Cutting a C₂₂H₁₆ hydrocarbon with four hexagons into fragments: lower bounds in the Hubbard model

The molecule is C₂₂H₁₆, with the SMILES C=Cc1cc2ccccc2c2cccc(-c3ccccc3)c12. Its 22 carbons, numbered in that order, have one π orbital each, and the 25 bonds are 1–2–…–21, 3–22, 5–10, 11–22, 15–22 and 16–21. The Hamiltonian is H = −t Σ hᵢⱼ + U Σ nᵢ↑nᵢ↓, where hᵢⱼ = Σσ (c†ᵢσ cⱼσ + h.c.) hops along a bond. Here t = 1 and U = 6, so energies are in units of t.

We bound E₀, the lowest energy of this finite lattice model with 22 π electrons, using interacting pieces of at most six atoms.

Bounds are rounded outwards (lower ones down, upper ones up, after a tiny safety margin that can shift even round values). Gaps and percentages come from the printed numbers.

From above, the best determinant found, which breaks spin symmetry with |n↑ − n↓| up to 0.94, gives −8.028 and a matrix-product state of bond dimension 300 gives E₀ ≤ −10.302, with a hopping energy of −19.1. For a lower bound, put xᵢ = nᵢ − 1 and qᵢ = xᵢ²/2. Since Σxᵢ = 0, the on-site terms equal 6Σqᵢ. If H is cut into pieces, E₀ is at least the sum of their lowest eigenvalues, each taken over all electron numbers N and spins S (Anderson's bound).

Start with the bonds. Each term is shared equally among those of the 25 pieces that contain it. Like pieces share a row.

piece | how many | N, S | energy ≥
−h₁₂ + 6q₁ + 3q₂ | 1 | 2, 0 | −0.7604
−h₂₃ + 3q₂ + 2q₃ | 9 | 2, 0 | −1.1085
−h₃,₂₂ + 2(q₃ + q₂₂) | 6 | 2, 0 | −1.2361
−h₆₇ + 3(q₆ + q₇) | 9 | 2, 0 | −1.0001

So E₀ ≥ −0.7604 − 9×1.1085 − 6×1.2361 − 9×1.0001 = −27.1544. The pieces' ground states disagree: ⟨q₂⟩ is 0.063 in {1, 2} but 0.117 in {2, 3} (the symmetry-averaged trial state has 0.059). Moving a little of a term to the piece where it contributes the higher energy raises the sum.

The next table tunes the shares, then adds a free-electron piece that spans the whole graph (its minimum is −Σ|one-electron levels|), and then lets overlapping pieces trade terms Sᵢ·Sⱼ, xᵢxⱼ and longer hops that cancel in the sum. A piece that lies inside a larger one is dropped. A linking piece is a bond that those rings miss, with its neighbours if that makes at most six.

pieces | how many | atoms in each | equal | tuned | free piece | trades | gap/hopping energy | seconds
bonds | 25 | 2 | −27.16 | −26.91 | −22.47 | −22.47 | 64% | 5.7
stars (an atom and its neighbours) | 21 | 3–4 | −15.65 | −12.96 | −12.96 | −12.81 | 13% | 10
connected triples | 35 | 3 | −17.25 | −15.00 | −15.00 | −14.94 | 24% | 16
hexagons with linking pieces | 6 | 5–6 | −13.27 | −12.48 | −12.48 | −12.36 | 11% | 32
connected sets of four | 58 | 4 | −16.94 | −12.46 | −12.46 | −12.11 | 9.5% | 150
bonds with all their neighbours | 24 | 4–6 | −15.09 | −11.97 | −11.97 | −11.66 | 7.1% | 98

For the bonds with all their neighbours, the three steps remove 65%, 0% and 6% of the equal shares' gap. The connected sets of four end above the hexagons with linking pieces, although the latter have up to six atoms.

Here is a whole certificate on the hexagons with linking pieces, with the shares from the column “tuned” rounded. A piece's slack is its mean in the trial state less its bound.

piece | copies | N, S | energy ≥ | slack
−(h₁₂ + h₂₃) − 0.4h₃₄ − 0.6h₃,₂₂ + 6(q₁ + q₂) + 5.2q₃ + 0.9q₂₂ | 1 | 5, 1/2 | −1.412 | 0.175
−0.6(h₃₄ + h₅,₁₀) − 0.4h₃,₂₂ − (h₄₅ + h₁₀,₁₁) − 0.7h₁₁,₂₂ + 0.8q₃ + 6q₄ + 3.3q₅ + 3.9(q₁₀ + q₁₁) + 2.5q₂₂ | 1 | 6, 0 | −2.423 | 0.918
−(h₅₆ + h₆₇ + h₇₈ + h₈₉ + h₉,₁₀) − 0.4h₅,₁₀ + 2.7q₅ + 6(q₆ + q₇ + q₈ + q₉) + 2.1q₁₀ | 1 | 6, 0 | −2.774 | 0.396
−(h₁₁,₁₂ + h₁₂,₁₃ + h₁₃,₁₄) − 0.3h₁₁,₂₂ − 0.5h₁₄,₁₅ − 0.1h₁₅,₂₂ + 2.1q₁₁ + 6(q₁₂ + q₁₃ + q₁₄) − 0.3q₁₅ + 1.1q₂₂ | 1 | 6, 0 | −1.971 | 0.247
−0.5(h₁₄,₁₅ + h₁₆,₁₇ + h₁₆,₂₁) − h₁₅,₁₆ − 0.9h₁₅,₂₂ + 6.3q₁₅ + 5.8q₁₆ + 0.4(q₁₇ + q₂₁) + 1.5q₂₂ | 1 | 6, 0 | −1.641 | 0.394
−0.5(h₁₆,₁₇ + h₁₆,₂₁) − (h₁₇,₁₈ + h₁₈,₁₉ + h₁₉,₂₀ + h₂₀,₂₁) + 0.2q₁₆ + 5.6(q₁₇ + q₂₁) + 6(q₁₈ + q₁₉ + q₂₀) | 1 | 6, 0 | −2.270 | 0.058

So E₀ ≥ −1.412 − 2.423 − 2.774 − 1.971 − 1.641 − 2.270 = −12.491. The slacks add up to 2.188, which is this certificate's gap up to rounding, and 42% of that lies in the piece on {3, 4, 5, 10, 11, 22}. The best entry in the table of all the cuts gives −11.66 ≤ E₀ ≤ −10.302.